A particle in a convex heptagon

The vertices are A(0, 0), B(5, 1), C(8, 2), D(9, 3), E(8, 6), F(4, 6) and G(3, 5). Bound the lowest eigenvalue λ of the continuum −∇² with hard walls.

Bounds are rounded outwards (lower ones down, upper ones up), and mean energies are rounded up. Gaps and errors come from the printed bounds.

Each side has a linear function d that vanishes on it, and a point's distance from it is d/|∇d|.

side | function | length | value at (6, 4) | length/distance
AB | d₁ = 5y − x | √26 | 14 | 13/7
BC | d₂ = 3y + 2 − x | √10 | 8 | 5/4
CD | d₃ = y + 6 − x | √2 | 4 | 1/2
DE | d₄ = 30 − 3x − y | √10 | 8 | 5/4
EF | d₅ = 6 − y | 4 | 2 | 2
FG | d₆ = x + 2 − y | √2 | 4 | 1/2
GA | d₇ = 5x − 3y | √34 | 18 | 17/9

The area is S = 32, the perimeter P = 24.083, and the last column adds up to Q = 9.2460. As d₂ + 2d₅ + d₆ = 16, the inradius is R ≤ 16/(√10 + 2 + √2) ≤ 2.433. With j = 2.4048255… the first zero of J₀, the classical inequalities for convex regions give:

name | inequality | bound
Hersch | λ ≥ (π/2R)² | 0.4168
Makai | λ ≥ (πP/4S)² | 0.3493
Faber–Krahn | λ ≥ πj²/S | 0.5677
Pólya–Szegő | λ ≤ j²Q/2S | 0.8355
Pólya | λ ≤ (πP/2S)² | 1.398

Next, |∇ψ|² = (∂yψ)² + (∂xψ)². The longest chords in these directions are (26/5)×(0, 1) (between F and (4, 4/5)) and (36/5)×(1, 0) (between D and (9/5, 3)). On a chord t×v, the squared derivative along v costs at least π²/t², so λ ≥ π²(25/676 + 25/1296) ≥ 0.5553.

Barta's bound is the infimum of −∇²φ/φ for a positive φ. With φ = d₁^0.6 d₂^0.4 d₃^0.3 d₄^0.8 d₅^0.5 d₆^0.2 d₇^0.8 that ratio is

6.24/d₁² + 2.4/d₂² + 0.42/d₃² + 1.6/d₄² + 0.25/d₅² + 0.32/d₆² + 5.44/d₇² − 7.68/(d₁d₂) − 2.16/(d₁d₃) + 1.92/(d₁d₄) + 3/(d₁d₅) + 1.44/(d₁d₆) + 19.2/(d₁d₇) − 0.96/(d₂d₃) + 1.2/(d₂d₅) + 0.64/(d₂d₆) + 8.96/(d₂d₇) − 0.96/(d₃d₄) + 0.3/(d₃d₅) + 0.24/(d₃d₆) + 3.84/(d₃d₇) − 0.8/(d₄d₅) + 0.64/(d₄d₆) + 15.36/(d₄d₇) − 0.2/(d₅d₆) − 2.4/(d₅d₇) − 2.56/(d₆d₇).

Exact Bernstein coefficients on 19 triangles show it to be at least 0.482. At (5.8, 3.6), where d = (12.2, 7, 3.8, 9, 2.4, 4.2, 18.2), it is 0.4839. This bound is below Faber–Krahn's.

Crouzeix–Raviart elements prove λ₂ ≥ 1.34, so Temple's bound is mean − variance/(1.34 − mean). The trial states are d₁d₂d₃d₄d₅d₆d₇ times a polynomial. The mean energy and variance below belong to the polynomial that is best for Temple, and Rayleigh's upper bound has its own.

degree | terms | mean | variance | Temple | Rayleigh | gap/Rayleigh | time
0 | 1 | 0.8382 | 0.740 | no bound | 0.8382 | – | 6 ms
1 | 3 | 0.8446 | 0.503 | no bound | 0.8123 | – | 8 ms
2 | 6 | 0.8189 | 0.444 | no bound | 0.7320 | – | 9 ms
4 | 15 | 0.8243 | 0.38764 | 0.0726 | 0.7086 | 90% | 20 ms
6 | 28 | 0.8291 | 0.3477 | 0.1485 | 0.6996 | 79% | 20 ms
8 | 45 | 0.8296 | 0.31036 | 0.2215 | 0.6959 | 68% | 40 ms

Lehmann–Goerisch with 1021 quintic finite-element functions gives 0.6922230 ≤ λ ≤ 0.6922244. Measured from the latter, Temple's error at degree 8 is about 130 times Rayleigh's. At B, with 172.9°, ψ grows as r^1.04, but these polynomials as r².